Effective mass along ∇z from the ground state's density, in a tetragonal lattice with space group P422

In the infinite continuum, H = −∇² + (∇²√ρ)/√ρ has ground state √ρ, where

ρ = 1 + 0.3 C₁ − 0.3 C₂ − 0.4 C₃
C₁ = cos z
C₂ = cos x cos z + cos y cos z
C₃ = sin 2x sin y sin z − sin x sin 2y sin z

The coordinates are the phases of the reciprocal basis vectors, in which ∇² = ∂x² + ∂y² + 0.75∂z². For small k along ∇z the lowest band is φ|k|². Bound φ = m/m*, which is also a mean-field condensate's superfluid fraction at this density.

Bounds are rounded outwards (lower ones down, upper ones up). Percentages come from the printed numbers.

For periodic u, the state √ρ exp(iκ(z + u)) has energy κ²J, where J = ⟨ρ|∇(z + u)|²⟩ is a mean over the cell. The best u is exact to order κ², so φ = min J/0.75. Subdividing the cell proves 0.09 ≤ ρ ≤ 1.91, so φ ≥ 0.09. By Cauchy–Schwarz, any conserved current also gives a lower bound. A uniform one gives φ ≥ 1/⟨1/ρ⟩ ≥ 0.82, and straight streamlines (Leggett) the mean of each line's harmonic mean, φ ≥ 0.84. At fixed z, ρ averages to 1 + 0.3 cos z, so the best u(z) gives the harmonic mean of that, φ ≤ 0.954.

Any u has a residual r = ∇·ρ∇(z + u), and correcting it would lower J by exactly ⟨r (−∇·ρ∇)⁻¹ r⟩. Replacing ρ there by its extremes puts the minimum between J − R/0.09 and J − R/1.91, where R = ⟨r (−∇²)⁻¹ r⟩. These 15 waves are needed, with −∇²f = tf:

wave | t | mean square
f₁ = sin z | 0.75 | 1/2
f₂ = cos x sin z + cos y sin z | 1.75 | 1/2
f₃ = sin 2x sin y cos z − sin x sin 2y cos z | 5.75 | 1/4
f₄ = sin 2z | 3 | 1/2
f₅ = cos x sin 2z + cos y sin 2z | 4 | 1/2
f₆ = sin 2x sin y − sin x sin 2y | 5 | 1/2
f₇ = cos x cos y sin 2z | 5 | 1/8
f₈ = cos 2x sin 2z + cos 2y sin 2z | 7 | 1/2
f₉ = sin 2x sin y cos 2z − sin x sin 2y cos 2z | 8 | 1/4
f₁₀ = sin 3x sin y − sin x sin 3y | 10 | 1/2
f₁₁ = sin 3x sin y cos 2z − sin x sin 3y cos 2z | 13 | 1/4
f₁₂ = cos 3x cos y sin 2z + cos x cos 3y sin 2z | 13 | 1/4
f₁₃ = cos 4x sin 2z + cos 4y sin 2z | 19 | 1/2
f₁₄ = cos 3x cos 3y sin 2z | 21 | 1/8
f₁₅ = cos 4x cos 2y sin 2z + cos 2x cos 4y sin 2z | 23 | 1/4

∇z·∇C₁ = −0.75 f₁, ∇z·∇C₂ = −0.75 f₂ and ∇z·∇C₃ = 0.75 f₃. So u = 0 has r = −0.225 f₁ + 0.225 f₂ − 0.3 f₃ and R = 0.225²×(1/2)/0.75 + 0.225²×(1/2)/1.75 + 0.3²×(1/4)/5.75 ≈ 0.05213, giving 0.227 ≤ φ ≤ 0.964, which gains nothing from below. Next vary u in f₁, f₂ and f₃.

−∇·(C₁∇f₁) = (3/4) f₄
−∇·(C₂∇f₁) = (3/4) f₅
−∇·(C₃∇f₁) = −(3/4) f₉
−∇·(C₁∇f₂) = (5/4) f₅
−∇·(C₂∇f₂) = (3/4) f₄ + (5/2) f₇ + (7/8) f₈
−∇·(C₃∇f₂) = (3/4) f₁₀ − (9/8) f₁₁
−∇·(C₁∇f₃) = (5/2) f₆ + (13/4) f₉
−∇·(C₂∇f₃) = (7/4) f₁₀ + (17/8) f₁₁
−∇·(C₃∇f₃) = (3/8) f₄ − (5/8) f₇ − (7/16) f₈ + (13/8) f₁₂ − (19/16) f₁₃ − (21/8) f₁₄ + (23/16) f₁₅

With coefficients c₁, c₂ and c₃, J = 0.75 + 0.225 c₁ − 0.225 c₂ + 0.15 c₃ + 0.375 c₁² + 0.875 c₂² + 1.4375 c₃². Near its minimum, u = −0.3 f₁ + 0.13 f₂ − 0.05 f₃ has J ≈ 0.6979 and
r = −0.0025 f₂ − 0.0125 f₃ + 0.08925 f₄ − 0.11625 f₅ + 0.0375 f₆ + 0.11 f₇ + 0.042875 f₈ + 0.13875 f₉ + 0.01275 f₁₀ − 0.090375 f₁₁ − 0.0325 f₁₂ + 0.02375 f₁₃ + 0.0525 f₁₄ − 0.02875 f₁₅.
Then R ≈ 0.00443 (its largest parts being 38% from f₅, 30% from f₄ and 14% from f₉), so 0.864 ≤ φ ≤ 0.928. The best u has the symmetry of ∇z·∇ρ, and all such waves up to a cutoff give:

symmetrized waves in u | J/0.75 ≤ | φ ≥ | φ ≤ | width/(1 − φ) | time
10 with t ≤ 5.75 | 0.926 | 0.902 | 0.925 | 30% | 1 ms
22 with t ≤ 10.75 | 0.9235 | 0.9167 | 0.9232 | 8.4% | 1 ms
49 with t ≤ 18.75 | 0.9229 | 0.9212 | 0.9228 | 2.1% | 1 ms
109 with t ≤ 31.75 | 0.92265 | 0.92245 | 0.92264 | 0.25% | 7 ms
242 with t ≤ 53 | 0.922620 | 0.922601 | 0.922619 | 0.023% | 9 ms
447 with t ≤ 81.75 | 0.9226170 | 0.9226153 | 0.9226170 | 0.0022% | 30 ms

So 1.0838733 ≤ m*/m ≤ 1.0838754. Second order in ρ − 1 gives 1 − 0.05213/0.75, which is provably too high, by about 10% of 1 − φ. Along ∇x, φ lies in [0.9668, 0.9670], so that direction is lighter.

Changing the modulation gives:

ρ | second order | certified φ
1 + 0.15 C₁ − 0.15 C₂ − 0.2 C₃ | 0.9826 | [0.9822, 0.9823]
1 − 0.3 C₂ − 0.4 C₃ | 0.9755 | [0.9743, 0.9744]
1 + 0.3 C₁ − 0.4 C₃ | 0.9498 | [0.9476, 0.9477]
1 + 0.3 C₁ − 0.3 C₂ | 0.9357 | [0.9293, 0.9294]